A Delsarte–Yudin test of 17 mutually unbiased bases in dimension 17 as a ground state of 1/r⁴ on ℂP¹⁶

N = 289 pure states of a system with 17 levels act as classical particles. Unit vectors x and y have the distance r = √(1 − |⟨x,y⟩|²). The energy E sums 1/r⁴ over all 41616 pairs, and E₀ is its minimum. The candidate is 17 of the 18 mutually unbiased bases that are known to exist here.

Bounds are rounded outwards (lower ones down, upper ones up). Unlike other decimals, differences from a bound (also as percentages) use its printed value.

A vector is orthogonal to the 16 others of its basis, and has squared overlap 1/17 with the 272 in other bases.

With t = |⟨x,y⟩|², a pair has f(t) = 1/(1 − t)². The zonal polynomials of ℂP¹⁶ are P₁ = (17t − 1)/16, P₂ = (171t² − 36t + 1)/136, P₃ = (1330t³ − 570t² + 57t − 1)/816, … Decimals are calculated from unrounded values, and then rounded.
t | partners n | f | P₁ | P₂ | P₃
0 | 16 | 1 | −1/16 | 1/136 | −1/816
1/17 | 272 | 289/256 | 0 | −19/4913 | 200/250563
So E/N = ½ Σ n f = 5169/32. The candidate's structure factors S_k = 1 + Σ n P_k are S₁ = 0, S₂ = 19/289, S₃ = 17650/14739, so it's a 1-design. Any configuration's S_k are sums of squares, and for h = Σ c_k P_k,
2E/N = 289c₀ − h(1) + Σ n (f − h) + Σ_(k≥1) c_k S_k.
A bound needs h ≤ f and c₁, c₂, … ≥ 0.

Interpolating f at its own 0, 1/17, 1/17 gives Newton coefficients 1, 561/256, 7225/2048, and h = 1313/1152 + (6241/2432) P₁ + (122825/43776) P₂. It proves E₀/N ≥ 161.4390, and misses the candidate by (c₂S₂)/2 ≈ 0.092.

With S₁ = 0 the 288 partners have the mean t = 1/18, so Jensen's inequality suggests a tangent there. At t = 1/18, f = 324/289 and f′ = 11664/4913, so the tangent is h = 94284/83521 + (186624/83521) P₁. The slack f − h = (324/4913)(t − 1/18)²(53 − 36t)/(1 − t)² is nonnegative on [0, 1). Hence E₀/N ≥ (289c₀ − h(1))/2 = (289 × 94284/83521 − 972/289)/2, and
161.4394 ≤ E₀/N ≤ 161.5313.

These bounds differ by 0.0919, which is 3.0% of the 3.04 saved over random positions. Of the slack, 94.0% comes from t = 0 and 6.0% from t = 1/17.